# Bounds from the two-particle reduced Hamiltonian: 4 electrons in 4 orbitals of the triplet [N]C(=N)OO with its O4–O5 bond stretched to 1.60 Å

The triplet CH₂N₂O₂ (SMILES [N]C(=N)OO, with its heavy atoms numbered from the left), with its O4–O5 bond stretched from 1.40 to 1.60 Å. It lies in the xy plane. We keep 4 electrons in 4 localized ROHF/6-31G orbitals of the triplet, and freeze the other 34. Filled in the mean field: 1 = σ(O4–O5). Half filled: 2 = pz(N1) − pz(N3), 3 = p(N1). Empty: 4 = σ*(O4–O5).

H = Σ h_pq E_pq + ½ Σ (pq|rs) (E_pq E_rs − δ_qr E_ps), where E_pq = a†_p↑ a_q↑ + a†_p↓ a_q↓. It is defined by these rounded integrals, in units of 10 millihartree, with h_pq = h_qp and (pq|rs) = (qp|rs) = (rs|pq). Any others are zero.
h11 = −180, h22 = −144, h33 = −149, h44 = −126, h13 = −2, h14 = −12
(11|11) = 65, (11|22) = 20, (11|33) = 20, (11|44) = 63, (22|22) = 56, (22|33) = 55, (22|44) = 19, (33|33) = 66, (33|44) = 19, (44|44) = 67
(14|14) = 22, (23|23) = 3
(11|13) = −2, (11|14) = 5, (11|34) = 1, (22|13) = 2, (22|14) = 3, (22|34) = −2, (33|13) = 2, (33|14) = 4, (33|34) = −3, (44|13) = −3, (44|14) = −3, (44|34) = 2
(13|14) = 1, (14|34) = −2

Proved bounds are rounded outwards, and the gaps between them come from the printed numbers. Means, estimates and other approximate numbers below are rounded one at a time, so a list of them can miss its exact total in the last digit, and one that shows as zero may just be small. The bounds and gains that are used to compare choices come from unrounded coefficients, so a proof with rounded ones can differ from them. Choices that are combined are tuned again together, so their gains do not simply add.

The aim is to bound the lowest energy E of 4 electrons from below, with a proof that diagonalizes only a two-particle matrix.

## A trial state

H is small enough to diagonalize numerically, so we use the ground state and its energy to choose a short trial state, allowing up to nine configurations and 36 determinants in all. For an upper bound, mix these configurations, where |2↑↑0⟩ means a†_1↑ a†_1↓ a†_2↑ a†_3↑ acting on the vacuum, and so on:
φ1 = |2↑↑0⟩
φ2 = |0↑↑2⟩
The determinant |2↑↑0⟩ has the energy −2·180 − 144 − 149 + 65 + 2·20 + 2·20 + 55 − 3 = −456. By the Slater–Condon rules, the lower triangle of ⟨φi|H + 456|φj⟩ is
φ1: 0
φ2: 22, 106
Take ψ = 10 φ1 − 2 φ2. Then ⟨ψ|H + 456|ψ⟩ = −456 and ⟨ψ|ψ⟩ = 104, so E ≤ −456 − 456/104 ≤ −460.38.

## Putting every pair in the lowest pair state

Each of N particles belongs to N − 1 pairs, so H is the sum over all pairs of M/(N − 1), where M = h(1) + h(2) + (N − 1) v(1, 2) is Coleman's reduced Hamiltonian for two particles, and v is the repulsion. If M's lowest eigenvalue is m, then M − m is a sum of projectors on pair states, each of which contributes the square of an operator that removes a pair. There are N(N − 1)/2 pairs, so E ≥ N m/2.

Write s12 for the singlet pair state of orbitals 1 and 2, t12 for their triplets, and so on. The diagonal of M is 2 h_pp + (N − 1)(pp|pp) for s_pp, and h_pp + h_qq + (N − 1)((pp|qq) ± (pq|pq)) for s_pq and t_pq. All eigenvalues below include the off-diagonal elements too, and were bounded in exact arithmetic.

With N = 4 electrons, the diagonal is
s11 −165, s12 −264, s13 −269, s14 −51, s22 −120, s23 −119, s24 −213, s33 −100, s34 −218, s44 −51
t12 −264, t13 −269, t14 −183, t23 −137, t24 −213, t34 −218
Its lowest singlet and triplet eigenvalues are at least −270.63 and −269, so E ≥ −2·270.63 = −541.26.

The same can be done with the 4 holes. The completely filled state has the energy −210. Holes repel each other as electrons do, and their one-particle matrix is minus the Fock matrix of that state, h′_pq = −h_pq − Σ_r (2 (pq|rr) − (pr|rq)):
h′11 = −69, h′22 = −97, h′33 = −102, h′44 = −121, h′13 = 2, h′14 = −4, h′34 = 4

With N = 4 holes, the diagonal is
s11 57, s12 −106, s13 −111, s14 65, s22 −26, s23 −25, s24 −161, s33 −6, s34 −166, s44 −41
t12 −106, t13 −111, t14 −67, t23 −43, t24 −161, t34 −166
Its lowest singlet and triplet eigenvalues are at least −170.08 and −167.15, so E ≥ −210 − 2·170.08 = −550.16.

Electrons do better, so go on with electrons. The bound is still about 80.9 below the upper bound.

## Limits on how the pairs can be distributed

From now on let s12 and t12 also stand for the mean numbers of electron pairs in those states, and n1 for the mean number of electrons in orbital 1. Counting pairs gives 3 n1 = 2 s11 + Σ_q (s1q + t1q), over q ≠ 1. The bound lets all 6 pairs sit in one state, which fermions can't do. None of these quantities can be negative:
- 3 − Σ s, summed over all singlet states, which is half the excess of the total spin squared over its least value.
- 1 − n_p + s_pp, 2 − n_p − n_q + 2 s_pq and 6 − 3 n_p − 3 n_q + 2 t_pq, from squaring the operators that add a pair of electrons (the Q condition).
- n_p − 2 s_pp, n_p + s_pq − t_pq and 3 n_p − 3 s_pq − t_pq, from squaring the operators that flip a spin in p, or move a particle from p to q without or with a spin matrix (the G condition).
Subtracting any positive multiples of them from H only lowers it, and changes only the diagonal of M and a constant. Subtracting x s_pq or x t_pq lowers that element by 3x, and subtracting x n_p lowers each element by x for each of its particles in p.

Optimizing all 45 quantities together shows that they could raise the bound to about −488.33 (computed, not proved), and we look for a short proof that comes close to that. We add a few quantities at a time, and stop when the rest would close little of the gap to the upper bound.

## Round 1

The bound so far would be reached by about these numbers of pairs, after sharing out any under 0.1 among the rest:
s13 = 6
They imply n ≈ (2.00, 0.00, 2.00, 0.00), against (1.92, 1.00, 1.00, 0.08) in ψ. By itself a quantity can help only if it is negative for these numbers, and it can be used most heavily if it is nearly zero in ψ. Each table has a selection of the quantities not yet subtracted. Of those that are clearly negative, it has up to seven that are most negative compared with their effect on M, and any with Σ s. Of those that are clearly positive, it has the one that is smallest in ψ. The last column is what each quantity would add alone, with the best multiples (computed, not proved).

| quantity | for these numbers | in ψ | gain |
| --- | --- | --- | --- |
| 3 − Σ s | −3.00 | 1.00 | 1.6 |
| 1 − n1 + s11 | −1.00 | 0.04 | 26.7 |
| n1 − 2 s11 | 2.00 | 0.00 | 0.0 |
| 1 − n3 + s33 | −1.00 | 0.00 | 6.3 |
| 6 − 3 n1 − 3 n3 + 2 t13 | −6.00 | 0.12 | 1.6 |
| 3 n1 − 3 s13 − t13 | −12.00 | 2.88 | 3.3 |
| 3 n3 − 3 s13 − t13 | −12.00 | 0.12 | 3.3 |

Optimizing these together, and leaving out those that add little, leads us to subtract
34.1(1 − n1 + s11) + 4.4(1 − n3 + s33) + 3.1(3 n3 − 3 s13 − t13)

This leaves the constant 38.5 to pay, and the diagonal of M becomes
s11 −199.1, s12 −229.9, s13 −211.9, s14 −16.9, s22 −120, s23 −123.9, s24 −213, s33 −123, s34 −222.9, s44 −51
t12 −229.9, t13 −230.5, t14 −148.9, t23 −141.9, t24 −213, t34 −222.9
Its lowest singlet and triplet eigenvalues are at least −230.51 and −230.52, so E ≥ −2·230.52 − 38.5 = −499.54.

## Round 2

The bound so far would be reached by about these numbers of pairs, after sharing out any under 0.1 among the rest:
s11 = 1.14, s13 = 0.31, s34 = 0.58, s44 = 0.12, t12 = 1.68, t13 = 2.17
They imply n ≈ (2.15, 0.56, 1.02, 0.27).

| quantity | for these numbers | in ψ | gain |
| --- | --- | --- | --- |
| 1 − n2 + s22 | 0.44 | 0.00 | 0.0 |
| 2 − n1 − n2 + 2 s12 | −0.71 | 0.04 | 0.0 |
| n2 + s12 − t12 | −1.12 | 0.04 | 0.0 |
| 2 − n1 − n3 + 2 s13 | −0.55 | 0.04 | 0.3 |
| n3 + s13 − t13 | −0.84 | 0.04 | 0.3 |
| 2 − n1 − n4 + 2 s14 | −0.42 | 0.00 | 4.1 |
| 6 − 3 n1 − 3 n4 + 2 t14 | −1.26 | 0.00 | 8.3 |
| 3 n4 − 3 s34 − t34 | −0.92 | 0.12 | 0.5 |

Optimizing these together with the ones subtracted earlier, and leaving out those that add little, leads us to subtract, in all,
47.5(1 − n1 + s11) + 2.2(1 − n3 + s33) + 0.9(3 n3 − 3 s13 − t13) + 16.8(6 − 3 n1 − 3 n4 + 2 t14) + (3 n4 − 3 s34 − t34)

This leaves the constant 150.5 to pay, and the diagonal of M becomes
s11 −111.7, s12 −166.1, s13 −163.5, s14 94.3, s22 −120, s23 −119.5, s24 −165.6, s33 −107.6, s34 −162.1, s44 43.8
t12 −166.1, t13 −168.9, t14 −138.5, t23 −137.5, t24 −165.6, t34 −168.1
Its lowest singlet and triplet eigenvalues are at least −168.93 and −168.93, so E ≥ −2·168.93 − 150.5 = −488.36.

## Where the slack is

As we saw, all the quantities together give about −488.33. They only change the diagonal of M. The full D, Q and G conditions, whose squares also mix different orbitals, would give about −460.58 with the same limit on the spin (both computed, not proved).

The lower bound is at most 27.98 below the upper bound. Evaluating each nonnegative part in ψ shows where that slack lies.

| part | slack |
| --- | --- |
| 47.5(1 − n1 + s11) | 1.83 |
| 2.2(1 − n3 + s33) | 0.00 |
| 0.9(3 n3 − 3 s13 − t13) | 0.10 |
| 16.8(6 − 3 n1 − 3 n4 + 2 t14) | 0.00 |
| (3 n4 − 3 s34 − t34) | 0.12 |
| the pairs above the lowest eigenvalue of M | 25.93 |

## Result

So −488.36 ≤ E ≤ −460.38 is proved for this Hamiltonian. The window is 27.98 wide (about 280 millihartree). Diagonalizing in floating point gives E ≈ −460.56, which isn't part of the proof.

# The same method for one C=C bond of vinylsilane with the three bonds at C2 each 16° out of plane

Vinylsilane (C₂H₆Si, SMILES C=C[SiH3], with its heavy atoms numbered from the left), with the three bonds at C2 each 16° out of plane. Bond lengths in Å: C1–C2 1.32. We keep 4 electrons in 4 localized RHF/cc-pVDZ orbitals, and freeze the other 28. Filled in the mean field: 1 = σ(C1–C2), 2 = π(C1–C2). Empty: 3 = π*(C1–C2), 4 = σ*(C1–C2).

H = Σ h_pq E_pq + ½ Σ (pq|rs) (E_pq E_rs − δ_qr E_ps), where E_pq = a†_p↑ a_q↑ + a†_p↓ a_q↓. It is defined by these rounded integrals, in units of 5 millihartree, with h_pq = h_qp and (pq|rs) = (qp|rs) = (rs|pq). Any others are zero.
h11 = −522, h22 = −358, h33 = −310, h44 = −253, h13 = 3, h14 = 3, h23 = 2, h24 = −4, h34 = 3
(11|11) = 154, (11|22) = 102, (11|33) = 104, (11|44) = 136, (22|22) = 88, (22|33) = 91, (22|44) = 98, (33|33) = 101, (33|44) = 105, (44|44) = 133
(12|12) = 13, (13|13) = 5, (14|14) = 28, (23|23) = 26, (24|24) = 5, (34|34) = 8
(11|13) = −2, (11|24) = 2, (11|34) = −1, (22|14) = −1, (22|23) = −2, (22|24) = 1, (22|34) = −1, (33|12) = −1, (33|14) = 1, (33|23) = 1, (33|24) = 1, (33|34) = −2, (44|13) = −1, (44|14) = −1, (44|23) = −1, (44|24) = 1, (44|34) = −1
(12|14) = 1, (12|23) = 2, (12|34) = 9, (13|14) = −1, (13|23) = −1, (13|24) = 5, (13|34) = 1, (14|23) = 21, (14|24) = 1, (14|34) = −1

The aim is to bound the lowest energy E of 4 electrons from below, with a proof that diagonalizes only a two-particle matrix.

## A trial state

H is small enough to diagonalize numerically, so we use the ground state and its energy to choose a short trial state, allowing up to nine configurations and 36 determinants in all. For an upper bound, mix these configurations, where |2200⟩ means a†_1↑ a†_1↓ a†_2↑ a†_2↓ acting on the vacuum, and so on:
φ1 = |2200⟩
φ2 = |2020⟩
φ3 = |↑↑↓↓⟩ − 2|↑↓↑↓⟩ + |↑↓↓↑⟩ + |↓↑↑↓⟩ − 2|↓↑↓↑⟩ + |↓↓↑↑⟩
φ4 = |0202⟩
The determinant |2200⟩ has the energy −2·522 − 2·358 + 154 + 88 + 4·102 − 2·13 = −1136. By the Slater–Condon rules, the lower triangle of ⟨φi|H + 1136|φj⟩ is
φ1: 0
φ2: 26, 133
φ3: 126, 72, 4278
φ4: 28, 0, 72, 517
Take ψ = 200 φ1 − 34 φ2 − 5 φ3 − 10 φ4. Then ⟨ψ|H + 1136|ψ⟩ = −373522 and ⟨ψ|ψ⟩ = 41556, so E ≤ −1136 − 373522/41556 ≤ −1144.98.

## Putting every pair in the lowest pair state

All eigenvalues below include the off-diagonal elements too, and were bounded in exact arithmetic.

With N = 4 electrons, the diagonal is
s11 −582, s12 −535, s13 −505, s14 −283, s22 −452, s23 −317, s24 −302, s33 −317, s34 −224, s44 −107
t12 −613, t13 −535, t14 −451, t23 −473, t24 −332, t34 −272
Its lowest singlet and triplet eigenvalues are at least −605.87 and −619.73, so E ≥ −2·619.73 = −1239.46.

The same can be done with the 4 holes. The completely filled state has the energy −36. Holes repel each other as electrons do, and their one-particle matrix is minus the Fock matrix of that state, h′_pq = −h_pq − Σ_r (2 (pq|rr) − (pr|rq)):
h′11 = −270, h′22 = −268, h′33 = −352, h′44 = −517, h′12 = 2, h′13 = 2, h′14 = −1, h′23 = 1, h′24 = −3, h′34 = 3

With N = 4 holes, the diagonal is
s11 −78, s12 −193, s13 −295, s14 −295, s22 −272, s23 −269, s24 −476, s33 −401, s34 −530, s44 −635
t12 −271, t13 −325, t14 −463, t23 −425, t24 −506, t34 −578
Its lowest singlet and triplet eigenvalues are at least −649.46 and −585.39, so E ≥ −36 − 2·649.46 = −1334.92.

Electrons do better, so go on with electrons. The bound is still about 94.5 below the upper bound.

## Limits on how the pairs can be distributed

From now on let s12 and t12 also stand for the mean numbers of electron pairs in those states, and n1 for the mean number of electrons in orbital 1. Counting pairs gives 3 n1 = 2 s11 + Σ_q (s1q + t1q), over q ≠ 1. None of these quantities can be negative:
- 3 − Σ s, summed over all singlet states, which is half the excess of the total spin squared over its least value.
- 1 − n_p + s_pp, 2 − n_p − n_q + 2 s_pq and 6 − 3 n_p − 3 n_q + 2 t_pq, from squaring the operators that add a pair of electrons (the Q condition).
- n_p − 2 s_pp, n_p + s_pq − t_pq and 3 n_p − 3 s_pq − t_pq, from squaring the operators that flip a spin in p, or move a particle from p to q without or with a spin matrix (the G condition).
Subtracting x s_pq or x t_pq lowers that element by 3x, and subtracting x n_p lowers each element by x for each of its particles in p.

Optimizing all 45 quantities together shows that they could raise the bound to about −1184.65 (computed, not proved), and we look for a short proof that comes close to that.

## Round 1

The bound so far would be reached by about these numbers of pairs, after sharing out any under 0.1 among the rest:
t12 = 5.89, t34 = 0.11
They imply n ≈ (1.96, 1.96, 0.04, 0.04), against (1.99, 1.94, 0.06, 0.01) in ψ. The last column is what each quantity would add alone, with the best multiples (computed, not proved).

| quantity | for these numbers | in ψ | gain |
| --- | --- | --- | --- |
| 3 − Σ s | 3.00 | 0.00 | 0.0 |
| 1 − n1 + s11 | −0.96 | 0.00 | 7.1 |
| 1 − n2 + s22 | −0.96 | 0.03 | 12.7 |
| 2 − n1 − n2 + 2 s12 | −1.93 | 0.01 | 21.9 |
| n1 + s12 − t12 | −3.93 | 0.07 | 14.4 |
| n2 + s12 − t12 | −3.93 | 0.02 | 26.0 |
| n3 + s34 − t34 | −0.07 | 0.07 | 3.1 |
| n4 + s34 − t34 | −0.07 | 0.02 | 4.1 |

Optimizing these together, and leaving out those that add little, leads us to subtract
23.6(3 − Σ s) + 30.7(1 − n2 + s22) + 23.6(n2 + s12 − t12)

This leaves the constant 101.5 to pay, and the diagonal of M becomes
s11 −511.2, s12 −527.9, s13 −434.2, s14 −212.2, s22 −459.1, s23 −239.1, s24 −224.1, s33 −246.2, s34 −153.2, s44 −36.2
t12 −535.1, t13 −535, t14 −451, t23 −465.9, t24 −324.9, t34 −272
Its lowest singlet and triplet eigenvalues are at least −544.35 and −544.35, so E ≥ −2·544.35 − 101.5 = −1190.2.

## Round 2

The bound so far would be reached by about these numbers of pairs, after sharing out any under 0.1 among the rest:
s11 = 1.51, s12 = 1.03, s22 = 0.45, t12 = 2.51, t13 = 0.5
They imply n ≈ (2.35, 1.48, 0.17, 0.00).

| quantity | for these numbers | in ψ | gain |
| --- | --- | --- | --- |
| 1 − n1 + s11 | 0.16 | 0.00 | 0.0 |
| n1 − 2 s11 | −0.67 | 0.01 | 3.4 |
| 3 n2 − 3 s12 − t12 | −1.16 | 0.02 | 5.3 |
| 2 − n1 − n3 + 2 s13 | −0.52 | 0.00 | 2.8 |
| 6 − 3 n1 − 3 n3 + 2 t13 | −0.56 | 0.03 | 4.7 |
| n3 + s13 − t13 | −0.33 | 0.00 | 1.6 |
| 2 − n1 − n4 + 2 s14 | −0.35 | 0.01 | 4.1 |
| 6 − 3 n1 − 3 n4 + 2 t14 | −1.06 | 0.00 | 4.2 |

Optimizing these together with the ones subtracted earlier, and leaving out those that add little, leads us to subtract, in all,
14.1(n2 + s12 − t12) + 2.8(3 n2 − 3 s12 − t12) + 13.6(6 − 3 n1 − 3 n3 + 2 t13)

This leaves the constant 81.6 to pay, and the diagonal of M becomes
s11 −500.4, s12 −533.8, s13 −423.4, s14 −242.2, s22 −497, s23 −298.7, s24 −324.5, s33 −235.4, s34 −183.2, s44 −107
t12 −544, t13 −535, t14 −410.2, t23 −454.7, t24 −354.5, t34 −231.2
Its lowest singlet and triplet eigenvalues are at least −551.66 and −551.55, so E ≥ −2·551.66 − 81.6 = −1184.92.

## Where the slack is

As we saw, all the quantities together give about −1184.65. They only change the diagonal of M. The full D, Q and G conditions, whose squares also mix different orbitals, would give about −1145.52 with the same limit on the spin (both computed, not proved).

The lower bound is at most 39.94 below the upper bound.

| part | slack |
| --- | --- |
| 14.1(n2 + s12 − t12) | 0.22 |
| 2.8(3 n2 − 3 s12 − t12) | 0.05 |
| 13.6(6 − 3 n1 − 3 n3 + 2 t13) | 0.39 |
| the pairs above the lowest eigenvalue of M | 39.27 |
| rounding of the total and of the rows above | 0.01 |

## Result

So −1184.92 ≤ E ≤ −1144.98 is proved for this Hamiltonian. The window is 39.94 wide (about 200 millihartree). Diagonalizing in floating point gives E ≈ −1145.27, which isn't part of the proof.

# The same method for 5 electrons in 5 orbitals of VNH₃

VNH₃. Its heavy atoms lie along y. We keep 5 electrons in 5 localized ROHF/def2-SVP orbitals of the quartet, and freeze the other 28. Filled in the mean field: 1 = s(V). Half filled: 2 = d(V), 3 = dxy(V), 4 = dyz(V). Empty: 5 = dxz(V).

H = Σ h_pq E_pq + ½ Σ (pq|rs) (E_pq E_rs − δ_qr E_ps), where E_pq = a†_p↑ a_q↑ + a†_p↓ a_q↓. It is defined by these rounded integrals, in units of 10 millihartree, with h_pq = h_qp and (pq|rs) = (qp|rs) = (rs|pq). Any others are zero.
h11 = −133, h22 = −237, h33 = −236, h44 = −236, h55 = −231
(11|11) = 23, (11|22) = 30, (11|33) = 30, (11|44) = 30, (11|55) = 30, (22|22) = 74, (22|33) = 68, (22|44) = 68, (22|55) = 68, (33|33) = 74, (33|44) = 68, (33|55) = 66, (44|44) = 74, (44|55) = 66, (55|55) = 68
(12|12) = 1, (13|13) = 1, (14|14) = 1, (15|15) = 1, (23|23) = 3, (24|24) = 3, (25|25) = 2, (34|34) = 3, (35|35) = 3, (45|45) = 3
(23|45) = −1, (24|35) = 1

The aim is to bound the lowest energy E of 5 electrons from below, with a proof that diagonalizes only a two-particle matrix.

## A trial state

H is small enough to diagonalize numerically, so we use the ground state and its energy to choose a short trial state, allowing up to nine configurations and 36 determinants in all. For an upper bound, mix these configurations, where |2↑↑↑0⟩ means a†_1↑ a†_1↓ a†_2↑ a†_3↑ a†_4↑ acting on the vacuum, and so on:
φ1 = |2↑↑↑0⟩
φ2 = |0↑↑↑2⟩
The determinant |2↑↑↑0⟩ has the energy −2·133 − 237 − 236 − 236 + 23 + 2·30 + 2·30 + 2·30 + 68 + 68 + 68 − 1 − 1 − 1 − 3 − 3 − 3 = −580. By the Slater–Condon rules, the lower triangle of ⟨φi|H + 580|φj⟩ is
φ1: 0
φ2: 1, 64
Take ψ = 50 φ1 − φ2. Then ⟨ψ|H + 580|ψ⟩ = −36 and ⟨ψ|ψ⟩ = 2501, so E ≤ −580 − 36/2501 ≤ −580.01.

## Putting every pair in the lowest pair state

All eigenvalues below include the off-diagonal elements too, and were bounded in exact arithmetic.

With N = 5 electrons, the diagonal is
s11 −174, s12 −246, s13 −245, s14 −245, s15 −240, s22 −178, s23 −189, s24 −189, s25 −188, s33 −176, s34 −188, s35 −191, s44 −176, s45 −191, s55 −190
t12 −254, t13 −253, t14 −253, t15 −248, t23 −213, t24 −213, t25 −204, t34 −212, t35 −215, t45 −215
Its lowest singlet and triplet eigenvalues are at least −246 and −254, so E ≥ −2.5·254 = −635.

The same can be done with the 5 holes. The completely filled state has the energy 221. Holes repel each other as electrons do, and their one-particle matrix is minus the Fock matrix of that state, h′_pq = −h_pq − Σ_r (2 (pq|rr) − (pr|rq)):
h′11 = −126, h′22 = −296, h′33 = −292, h′44 = −292, h′55 = −288

With N = 5 holes, the diagonal is
s11 −160, s12 −298, s13 −294, s14 −294, s15 −290, s22 −296, s23 −304, s24 −304, s25 −304, s33 −288, s34 −300, s35 −304, s44 −288, s45 −304, s55 −304
t12 −306, t13 −302, t14 −302, t15 −298, t23 −328, t24 −328, t25 −320, t34 −324, t35 −328, t45 −328
Its lowest singlet and triplet eigenvalues are at least −312.01 and −332, so E ≥ 221 − 2.5·332 = −609.

Holes do better, so go on with holes. The bound is still about 29.0 below the upper bound.

## Limits on how the pairs can be distributed

From now on let s12 and t12 also stand for the mean numbers of hole pairs in those states, and n1 for the mean number of holes in orbital 1. Counting pairs gives 4 n1 = 2 s11 + Σ_q (s1q + t1q), over q ≠ 1. The bound lets all 10 pairs sit in one state, which fermions can't do. None of these quantities can be negative:
- 4 − Σ s, summed over all singlet states, which is half the excess of the total spin squared over its least value.
- 1 − n_p + s_pp, 2 − n_p − n_q + 2 s_pq and 6 − 3 n_p − 3 n_q + 2 t_pq, from squaring the operators that add a pair of holes (the D condition).
- n_p − 2 s_pp, n_p + s_pq − t_pq and 3 n_p − 3 s_pq − t_pq, from squaring the operators that flip a spin in p, or move a particle from p to q without or with a spin matrix (the G condition).
Subtracting x s_pq or x t_pq lowers that element by 4x, and subtracting x n_p lowers each element by x for each of its particles in p.

Optimizing all 71 quantities together shows that they could raise the bound to about −592.90 (computed, not proved), and we look for a short proof that comes close to that.

## Round 1

The bound so far would be reached by about these numbers of pairs, after sharing out any under 0.1 among the rest:
t23 = 2.5, t24 = 2.5, t35 = 2.5, t45 = 2.5
They imply n ≈ (0.00, 1.25, 1.25, 1.25, 1.25), against (0.00, 1.00, 1.00, 1.00, 2.00) in ψ. The last column is what each quantity would add alone, with the best multiples (computed, not proved).

| quantity | for these numbers | in ψ | gain |
| --- | --- | --- | --- |
| n5 − 2 s55 | 1.25 | 0.00 | 0.0 |
| n2 + s23 − t23 | −1.25 | 0.00 | 0.0 |
| n3 + s23 − t23 | −1.25 | 0.00 | 0.0 |
| n2 + s24 − t24 | −1.25 | 0.00 | 0.0 |
| n4 + s24 − t24 | −1.25 | 0.00 | 0.0 |
| 6 − 3 n2 − 3 n5 + 2 t25 | −1.50 | 0.00 | 0.7 |
| 6 − 3 n3 − 3 n4 + 2 t34 | −1.50 | 2.00 | 0.6 |
| n3 + s35 − t35 | −1.25 | 0.00 | 0.0 |

Optimizing these together, and leaving out those that add little, leads us to subtract
(n2 + s23 − t23) + (n2 + s24 − t24)

This leaves the constant 0 to pay, and the diagonal of M becomes
s11 −160, s12 −300, s13 −294, s14 −294, s15 −290, s22 −300, s23 −310, s24 −310, s25 −306, s33 −288, s34 −300, s35 −304, s44 −288, s45 −304, s55 −304
t12 −308, t13 −302, t14 −302, t15 −298, t23 −326, t24 −326, t25 −322, t34 −324, t35 −328, t45 −328
Its lowest singlet and triplet eigenvalues are at least −312.01 and −331.13, so E ≥ 221 − 2.5·331.13 = −606.825.

## Round 2

The bound so far would be reached by about these numbers of pairs, after sharing out any under 0.1 among the rest:
t23 = 1.01, t24 = 1.01, t25 = 2.03, t34 = 2.57, t35 = 1.69, t45 = 1.69
They imply n ≈ (0.00, 1.01, 1.32, 1.32, 1.35).

| quantity | for these numbers | in ψ | gain |
| --- | --- | --- | --- |
| 1 − n3 + s33 | −0.32 | 0.00 | 0.3 |
| 1 − n4 + s44 | −0.32 | 0.00 | 0.3 |
| 1 − n5 + s55 | −0.35 | 0.00 | 0.4 |
| n5 − 2 s55 | 1.35 | 0.00 | 0.0 |
| n2 + s25 − t25 | −1.02 | 0.00 | 2.2 |
| n5 + s25 − t25 | −0.68 | 1.00 | 0.2 |
| n3 + s34 − t34 | −1.25 | 0.00 | 0.5 |
| n4 + s34 − t34 | −1.25 | 0.00 | 0.5 |

Optimizing these together with the ones subtracted earlier, and leaving out those that add little, leads us to subtract, in all,
5.1(1 − n3 + s33) + 5.1(1 − n4 + s44) + 5.1(1 − n5 + s55) + 3.3(n2 + s23 − t23) + 3.3(n2 + s24 − t24) + 2.3(n2 + s25 − t25)

This leaves the constant 15.3 to pay, and the diagonal of M becomes
s11 −160, s12 −306.9, s13 −288.9, s14 −288.9, s15 −284.9, s22 −313.8, s23 −321, s24 −321, s25 −317, s33 −298.2, s34 −289.8, s35 −293.8, s44 −298.2, s45 −293.8, s55 −314.2
t12 −314.9, t13 −296.9, t14 −296.9, t15 −292.9, t23 −318.6, t24 −318.6, t25 −314.6, t34 −313.8, t35 −317.8, t45 −317.8
Its lowest singlet and triplet eigenvalues are at least −322.21 and −322.22, so E ≥ 221 − 2.5·322.22 − 15.3 = −599.85.

## Round 3

The bound so far would be reached by about these numbers of pairs, after sharing out any under 0.1 among the rest:
s22 = 0.79, s33 = 0.16, s44 = 0.16, s55 = 0.11, t23 = 1.57, t24 = 1.57, t25 = 1.57, t34 = 1.43, t35 = 1.32, t45 = 1.32
They imply n ≈ (0.00, 1.57, 1.16, 1.16, 1.11).

| quantity | for these numbers | in ψ | gain |
| --- | --- | --- | --- |
| 1 − n2 + s22 | 0.22 | 0.00 | 0.0 |
| 2 − n2 − n3 + 2 s23 | −0.73 | 0.00 | 0.1 |
| n3 + s23 − t23 | −0.41 | 0.00 | 0.2 |
| 2 − n2 − n4 + 2 s24 | −0.73 | 0.00 | 0.1 |
| n4 + s24 − t24 | −0.41 | 0.00 | 0.2 |
| 2 − n2 − n5 + 2 s25 | −0.68 | 0.00 | 0.4 |
| n5 + s25 − t25 | −0.46 | 1.00 | 0.1 |
| n3 + s34 − t34 | −0.27 | 0.00 | 0.0 |

Optimizing these together with the ones subtracted earlier, and leaving out those that add little, leads us to subtract, in all,
2.1(1 − n2 + s22) + 3.6(1 − n3 + s33) + 1.2(1 − n4 + s44) + 6.8(1 − n5 + s55) + 3.6(n2 + s23 − t23) + 3.6(n2 + s24 − t24) + 2.9(2 − n2 − n5 + 2 s25) + 2.5(n3 + s34 − t34)

This leaves the constant 19.5 to pay, and the diagonal of M becomes
s11 −160, s12 −300.2, s13 −292.9, s14 −292.8, s15 −280.3, s22 −308.8, s23 −319.5, s24 −319.4, s25 −319.7, s33 −300.2, s34 −307.7, s35 −293.2, s44 −290.4, s45 −293.1, s55 −311.8
t12 −308.2, t13 −300.9, t14 −300.8, t15 −288.3, t23 −314.7, t24 −314.6, t25 −312.5, t34 −311.7, t35 −317.2, t45 −317.1
Its lowest singlet and triplet eigenvalues are at least −320.1 and −320.11, so E ≥ 221 − 2.5·320.11 − 19.5 = −598.775.

## Round 4

This round allows every quantity subtracted earlier, including any since left out. With those, the best bound would be reached by about these numbers of pairs, after sharing out any under 0.1 among the rest:
s23 = 0.14, s25 = 0.38, s33 = 0.2, s55 = 0.76, t23 = 1.15, t24 = 1.01, t25 = 1.35, t34 = 1.2, t35 = 1.93, t45 = 1.88
They imply n ≈ (0.00, 1.01, 1.21, 1.02, 1.77).

| quantity | for these numbers | in ψ | gain |
| --- | --- | --- | --- |
| n5 − 2 s55 | 0.25 | 0.00 | 0.0 |
| 2 − n3 − n4 + 2 s34 | −0.23 | 0.00 | 0.3 |
| n4 + s34 − t34 | −0.18 | 0.00 | 0.1 |
| 2 − n3 − n5 + 2 s35 | −0.97 | 0.00 | 1.7 |
| n3 + s35 − t35 | −0.73 | 0.00 | 0.9 |
| n5 + s35 − t35 | −0.17 | 1.00 | 0.1 |
| 2 − n4 − n5 + 2 s45 | −0.79 | 0.00 | 1.2 |
| n4 + s45 − t45 | −0.86 | 0.00 | 0.3 |

Optimizing these together with the ones subtracted earlier, and leaving out those that add little, leads us to subtract, in all,
4.2(1 − n2 + s22) + 3.8(1 − n3 + s33) + 3.8(1 − n4 + s44) + 2.1(1 − n5 + s55) + 1.1(n2 + s23 − t23) + 1.1(n2 + s24 − t24) + 2.9(2 − n2 − n5 + 2 s25) + 4(2 − n3 − n4 + 2 s34) + 3.6(2 − n3 − n5 + 2 s35) + 3.6(2 − n4 − n5 + 2 s45)

This leaves the constant 42.1 to pay, and the diagonal of M becomes
s11 −160, s12 −293.1, s13 −282.6, s14 −282.6, s15 −277.8, s22 −303, s23 −292.1, s24 −292.1, s25 −310.1, s33 −280.4, s34 −309.2, s35 −309.2, s44 −280.4, s45 −309.2, s55 −288
t12 −301.1, t13 −290.6, t14 −290.6, t15 −285.8, t23 −307.3, t24 −307.3, t25 −302.9, t34 −301.2, t35 −304.4, t45 −304.4
Its lowest singlet and triplet eigenvalues are at least −310.1 and −310.11, so E ≥ 221 − 2.5·310.11 − 42.1 = −596.375.

## Round 5

This round allows every quantity subtracted earlier, including any since left out. With those, the best bound would be reached by about these numbers of pairs, after sharing out any under 0.1 among the rest:
s22 = 0.9, s25 = 0.46, t23 = 1.94, t24 = 1.94, t25 = 1.56, t34 = 1.16, t35 = 1.05, t45 = 0.99
They imply n ≈ (0.00, 1.93, 1.04, 1.02, 1.02).

| quantity | for these numbers | in ψ | gain |
| --- | --- | --- | --- |
| n5 − 2 s55 | 1.02 | 0.00 | 0.0 |
| 2 − n2 − n3 + 2 s23 | −0.96 | 0.00 | 1.8 |
| n3 + s23 − t23 | −0.90 | 0.00 | 1.5 |
| 2 − n2 − n4 + 2 s24 | −0.95 | 0.00 | 1.8 |
| n4 + s24 − t24 | −0.92 | 0.00 | 2.0 |
| n5 + s25 − t25 | −0.09 | 1.00 | 0.1 |
| n4 + s34 − t34 | −0.14 | 0.00 | 0.0 |

Optimizing these together with the ones subtracted earlier, and leaving out those that add little, leads us to subtract, in all,
3.8(1 − n2 + s22) + 6.6(1 − n3 + s33) + 6.5(1 − n4 + s44) + 4.2(1 − n5 + s55) + 1.7(2 − n2 − n3 + 2 s23) + 0.9(n3 + s23 − t23) + 1.7(2 − n2 − n4 + 2 s24) + 0.9(n4 + s24 − t24) + 2.9(2 − n2 − n5 + 2 s25) + 4.1(2 − n3 − n4 + 2 s34) + 3.2(2 − n3 − n5 + 2 s35) + 3.2(2 − n4 − n5 + 2 s45)

This leaves the constant 54.7 to pay, and the diagonal of M becomes
s11 −160, s12 −287.9, s13 −279.3, s14 −279.4, s15 −276.5, s22 −291, s23 −296.4, s24 −296.5, s25 −303.6, s33 −285, s34 −303.5, s35 −301.4, s44 −284.8, s45 −301.5, s55 −293.8
t12 −295.9, t13 −287.3, t14 −287.4, t15 −284.5, t23 −299.6, t24 −299.7, t25 −296.4, t34 −294.7, t35 −299.8, t45 −299.9
Its lowest singlet and triplet eigenvalues are at least −303.71 and −303.76, so E ≥ 221 − 2.5·303.76 − 54.7 = −593.1.

## Where the slack is

As we saw, all the quantities together give about −592.90. They only change the diagonal of M. The full D, Q and G conditions, whose squares also mix different orbitals, would give about −580.02 with the same limit on the spin (both computed, not proved).

The lower bound is at most 13.09 below the upper bound.

| part | slack |
| --- | --- |
| 3.8(1 − n2 + s22) | 0.00 |
| 6.6(1 − n3 + s33) | 0.00 |
| 6.5(1 − n4 + s44) | 0.00 |
| 4.2(1 − n5 + s55) | 0.00 |
| 1.7(2 − n2 − n3 + 2 s23) | 0.00 |
| 0.9(n3 + s23 − t23) | 0.00 |
| 1.7(2 − n2 − n4 + 2 s24) | 0.00 |
| 0.9(n4 + s24 − t24) | 0.00 |
| 2.9(2 − n2 − n5 + 2 s25) | 0.00 |
| 4.1(2 − n3 − n4 + 2 s34) | 0.00 |
| 3.2(2 − n3 − n5 + 2 s35) | 0.00 |
| 3.2(2 − n4 − n5 + 2 s45) | 0.00 |
| the pairs above the lowest eigenvalue of M | 13.08 |
| rounding of the total and of the rows above | 0.01 |

## Result

So −593.10 ≤ E ≤ −580.01 is proved for this Hamiltonian. The window is 13.09 wide (about 131 millihartree). Diagonalizing in floating point gives E ≈ −580.02, which isn't part of the proof.